The Hartree–Fock weight in [NH₂CHCHCHCHCHCHNH₂]⁺, from energy moments

C₆H₁₀N₂⁺ is the planar all-trans zigzag NH₂–CH–CH–CH–CH–CH–CH–NH₂, numbered 1 to 8 in that order. Its chain bonds lie in the yz plane at ±30° to +y, with the even atoms towards +z, and all its angles are 120°. Its bonds, and their symmetric copies, are N1–C2 = 1.34, C2–C3 = 1.40, C3–C4 = 1.41, C4–C5 = 1.40, N–H = 1.01 and C–H = 1.09 Å. Ĥ is the Coulomb Hamiltonian of 9 π electrons (50 more are frozen) in 8 orbitals: π₁² π₂² π₃² π₄² π₅¹ of Hartree–Fock (ROHF) in cc-pVDZ, and the 3 virtual π combinations closest to the STO-3G space. Its rounded integrals define a finite-basis problem, not the continuum one. Energies are in mEh, with totals counted from E(ROHF) = −341.712 Eh. The spin-averaged Fock levels are π₁ −671 (24% each on N1 and N8), π₂ −664 (30% each on N1 and N8), π₃ −574 (23% each on C4 and C5), π₄ −474 (28% each on C3 and C6), π₅ −255 (20% each on C4 and C5), π₆ 43 (25% each on C2 and C7), π₇ 169 (24% each on C2 and C7) and π₈ 259 (25% each on C4 and C5). Percentages are uncertified weights of orbitals on atoms and, below, of vectors in excitations i → a of the ROHF determinant (only the largest are listed).

ψ is the lowest of 1176 ²Au states (in C₂h), with energy E₀. Bound w = |⟨Φ|ψ⟩|², for the ROHF determinant Φ, from its Lanczos coefficients a_k (diagonal) and b_k, which encode its energy moments, and a sharp floor under the second level. Bounds are rounded outwards. Widths are taken from the printed bounds; other table entries, intermediate steps and diagnostics use unrounded values.

As exceptions, (V/D)², the share of the variance and the share of the slack come from the printed numbers.

The second ²Au level (75% π₃ → π₅), rounded down, is β = 119. A verified Cholesky factorization of Ĥ − β plus a rank-one term proves that only ψ lies below it (this step needs the whole matrix, and is not timed below). So w is Φ's whole weight below 119. These are the heaviest excitations in ψ, each with the norm V and mean energy D of its part of ĤΦ, and the first-order weight (V/D)² (all uncertified):
excitation | coupling V | energy D | (V/D)² | weight in ψ
π₄ π₅ → π₆ π₇ | 48 | 723 | 0.0044 | 0.0047
π₃ π₄ → π₅ π₆ | 44 | 602 | 0.0053 | 0.0046
π₃ → π₅ | 0 | – | 0 | 0.0038
π₄ → π₆ | 39 | 411 | 0.0090 | 0.0036
π₃ π₅ → π₆ π₈ | 46 | 865 | 0.0028 | 0.0034

Their V² make up 18% of the variance, b₁² = 211.87². With a₁ = 0, Cantelli's inequality gives w ≥ 119²/(119² + 211.87²) ≈ 0.239. Next, a₂ = 912.96, so the Ritz values are 456.48 ∓ √(456.48² + 211.87²) = −46.77 and 959.73. As E₀ is below the first, averaging (Ĥ − 959.73)² in Φ gives w ≤ (211.87² + 959.73²)/1006.50² ≈ 0.954 (Gauss). For the other side, the pivots of the Lanczos matrix minus β start from d₁ = −119, with d₂ = 912.96 − 119 + 211.87²/119 = 1171.2. Closing the chain with a* = β + b₂²/d₂ = 119 + 341.92²/1171.2 = 218.8 makes β an eigenvalue, with the levels −75.8, 119 and 1088.6 (Gauss–Radau) and the lowest eigenvector (1, −0.3579, 0.4153). No spectrum with these moments has less weight below β (Chebyshev–Markov–Stieltjes), so w ≥ 1/(1 + 0.3579² + 0.4153²) ≈ 0.768.

Repeating this for 10 steps (8 ms to find a_k and b_k), the lowest levels also enclose E₀ (Lehmann, Ritz). The last column uses the uncertified w = 0.92788:
k | a_k | b_k | d_k | a* | E₀ ≥ | E₀ ≤ | w ≥ | w ≤ | width/(1 − w)
1 | 0 | 212 | −119 | −258 | −377.3 | 0 | 0.239 | 1 | 11
2 | 913 | 342 | 1171 | 219 | −75.9 | −46.7 | 0.768 | 0.954 | 2.6
3 | 1333 | 660 | 1114 | 510 | −57.4 | −51.0 | 0.888 | 0.942 | 0.75
4 | 1469 | 739 | 959 | 688 | −54.3 | −52.2 | 0.915 | 0.937 | 0.31
5 | 1621 | 931 | 932 | 1048 | −53.60 | −52.73 | 0.922 | 0.934 | 0.17
6 | 2045 | 976 | 997 | 1074 | −53.36 | −52.97 | 0.9257 | 0.9312 | 0.076
7 | 1963 | 948 | 889 | 1131 | −53.28 | −53.10 | 0.9269 | 0.9297 | 0.039
8 | 2104 | 1027 | 973 | 1204 | −53.236 | −53.161 | 0.9274 | 0.9289 | 0.021
9 | 2162 | 1090 | 959 | 1357 | −53.223 | −53.188 | 0.92770 | 0.92843 | 0.010
10 | 2277 | 1186 | 919 | 1649 | −53.219 | −53.202 | 0.92779 | 0.92817 | 0.0053

At k = 3, 74% of the slack is in the lower bound, whose spectrum puts 0.064 at 119. The true second level has 0.0072, and the heaviest excited levels have 0.0072 at 120 (75% π₃ → π₅), 0.0059 at 319 (43% π₄ → π₆) and 0.0074 at 662 (7.6% π₃ π₄ → π₆ π₇), uncertified. Lowering β to 33 or −19 would leave w ≥ 0.778 or 0.398. Knowing E₀ = −53.21 would give Eckart's w ≥ 119/172.21 > 0.690, and Gordon's w ≤ 1/(1 + (53.21/211.87)²) ≈ 0.941, and then [0.906, 0.934] at k = 2, [0.9228, 0.9306] at k = 3 and [0.9263, 0.9291] at k = 4.

Varying C2–C3, with new orbitals each time:
C2–C3 | b₁ | a₂ | b₂ | β | w ≥ (Cantelli) | w at k = 2 | w later | heaviest excitation
1.20 Å | 209 | 1003 | 349 | 108 | 0.210 | [0.770, 0.962] | [0.9361, 0.9403] at k = 7 | 0.68% π₃ → π₅
1.40 Å | 212 | 913 | 342 | 119 | 0.239 | [0.768, 0.954] | [0.9269, 0.9297] at k = 7 | 0.47% π₄ π₅ → π₆ π₇
1.50 Å | 213 | 886 | 341 | 124 | 0.253 | [0.768, 0.951] | [0.9211, 0.9262] at k = 6 | 0.57% π₄ π₅ → π₆ π₇
1.70 Å | 214 | 855 | 341 | 106 | 0.196 | [0.725, 0.947] | [0.9130, 0.9163] at k = 7 | 0.65% π₄ π₅ → π₆ π₇

So w falls at each step from 1.20 Å to 1.70 Å.